Weighted Anderson clusters for the spin-(½, 1, ½) Heisenberg ladder with decorated rungs

Each cell n ∈ ℤ has spins aₙ, bₙ and cₙ of lengths ½, 1 and ½ (ħ = 1), and

H = Σₙ [aₙ·aₙ₊₁ + cₙ·cₙ₊₁ + 0.5 (aₙ·bₙ + bₙ·cₙ)].

Bound the ground-state energy per cell, e, by sharing each coupling among its copies in a finite cluster, equally and then optimally.

Gaps and percentage ranges come from the printed, rounded bounds, and the ranges are rounded outwards (lower ends down, upper ends up).

If the translates of K add up to H, then e is at least K's lowest level. All bounds are verified and rounded outwards. On the consecutive sites c₁, a₂, b₂, c₂, a₃ (written c₁…a₃), equal shares give

K = a₂·a₃ + c₁·c₂ + (1/2) (a₂·b₂ + b₂·c₂).

The sectors of K begin at −1.207 for total spin 0 (3 multiplets), −1.773 for 1 (6), −0.5 for 2 (4) and 1 for 3 (1). The lowest is a root of 16λ⁴ + 32λ³ − 12λ − 1. So e ≥ −1.773.

On a₁…a₃, equal shares give

K = (1/2) (a₁·a₂ + a₂·a₃) + c₁·c₂ + (1/4) (a₁·b₁ + a₂·b₂ + b₁·c₁ + b₂·c₂).

The sectors of K begin at −1.6595 for total spin ½ (19 multiplets), −1.559 for 3/2 (24), −1.283 for 5/2 (16), −0.283 for 7/2 (6) and 1 for 9/2 (1). So e ≥ −1.660.

The lowest multiplet has ⟨a₁·a₂⟩ = −0.33 and ⟨a₂·a₃⟩ = −0.53; ⟨a₁·b₁⟩ = −0.88 and ⟨a₂·b₂⟩ = −0.56; ⟨b₁·c₁⟩ = −0.474 and ⟨b₂·c₂⟩ = −0.478. To first order, moving part of a positive coupling to a copy with a higher mean raises the level. Optimizing and rounding gives

K = 0.5 a₁·a₂ + 0.5 a₂·a₃ + c₁·c₂ + 0.5 a₂·b₂ + 0.25 b₁·c₁ + 0.25 b₂·c₂.

The sectors of K begin at −1.622 for total spin ½, −1.593 for 3/2, −1.528 for 5/2, −0.315 for 7/2 and 1 for 9/2. So e ≥ −1.622. This cluster's −1.621 in the table below uses the shares before rounding.

Matrix-product states of bond dimension χ give e ≤ −1.177 (χ = 2), −1.367 (χ = 4), −1.383 (χ = 8), −1.391 (χ = 16) and −1.394 (χ = 32 to 48). For 9 of the 18 clusters tried, picked by their results, the table has the lower bound with equal shares, that level's total spin, and the bound with optimized shares. A gap is the distance to −1.394 as a fraction of |e| ≈ 1.394.

cluster | spins | states | equal shares | total spin | gap | optimized | gap | time
c₁…a₃ | 5 | 48 | −1.773 | 1 | 27% | −1.773 | 27% | 0.02 s
a₁…c₂ | 6 | 144 | −1.773 | 0 | 27% | −1.773 | 27% | 0.02 s
a₁…a₃ | 7 | 288 | −1.660 | ½ | 19% | −1.621 | 16% | 0.08 s
c₁…a₄ | 8 | 576 | −1.573 | 0 | 13% | −1.497 | 7.4% | 0.2 s
a₁…b₃ | 8 | 864 | −1.649 | ½ | 18% | −1.618 | 16% | 0.1 s
b₁…c₃ | 8 | 864 | −1.649 | ½ | 18% | −1.618 | 16% | 0.1 s
a₁…c₃ | 9 | 1728 | −1.544 | 0 | 11% | −1.478 | 6.0% | 0.3 s
a₁…a₄ | 10 | 3456 | −1.522 | ½ | 9.2% | −1.467 | 5.2% | 0.4 s
c₁…a₅ | 11 | 6912 | −1.503 | 1 | 7.8% | −1.452 | 4.2% | 0.4 s

So −1.452 ≤ e ≤ −1.394. The lower bound comes from the row c₁…a₅, whose shares are listed below. Optimized, c₁…a₄ already beats the −1.503 of eleven spins with equal shares. The cluster a₁…b₃, which cuts a₀·a₁, c₀·c₁ on the left and a₃·a₄, c₂·c₃, b₃·c₃ on the right, leaves an optimized gap of 0.224, which is 2.2 times the 0.103 of c₁…a₄, which cuts a₁·a₂, c₀·c₁, b₁·c₁ on the left and a₄·a₅, c₃·c₄, a₄·b₄ on the right. On a₁…c₃ optimizing gains 0.066. With the rest kept equal, reweighting aₙ·aₙ₊₁ and cₙ·cₙ₊₁ alone recovers under 0.1% of the unrounded gain; aₙ·bₙ and bₙ·cₙ alone, over 99.9%.

On c₁…a₅, the rounded shares below, listed from left to right, prove e ≥ −1.452. At the optimum, some state of the lowest level gives all copies of a term one mean. The means are uncertified.

term | copies' means at equal shares | new shares | common mean at the optimum | trial state
aₙ·aₙ₊₁ | −0.39, −0.29, −0.55 | 0.32, 0.49, 0.19 | −0.382 | −0.340
cₙ·cₙ₊₁ | −0.55, −0.29, −0.39 | 0.19, 0.49, 0.32 | −0.382 | −0.340
aₙ·bₙ | −0.80, −0.71, −0.54 | 0.05, 0.28, 0.17 | −0.687 | −0.715
bₙ·cₙ | −0.54, −0.71, −0.80 | 0.17, 0.28, 0.05 | −0.687 | −0.715

The classical energy is −1, so fluctuations deepen it by 39.4 to 45.2%. Linear spin-wave theory gives −1.3706, above [−1.452, −1.394].

With coupling J on aₙ·bₙ and bₙ·cₙ, the cluster a₁…a₃ has these rounded best shares. The upper bounds use χ ≤ 16.

J | equal-share bound | shares of aₙ·aₙ₊₁ | aₙ·bₙ | bₙ·cₙ | e ≥ | e ≤
0.25 | −1.405 | 0.5, 0.5 | 0, 0.25 | 0.1, 0.15 | −1.369 | −1.076
0.75 | −1.992 | 0.5, 0.5 | 0.1, 0.65 | 0.3, 0.45 | −1.95801 | −1.780
1 | −2.378 | 0.5, 0.5 | 0.1, 0.9 | 0.3, 0.7 | −2.349 | −2.213
1.5 | −3.247 | 0.5, 0.5 | 0.25, 1.25 | 0.5, 1 | −3.225 | −3.139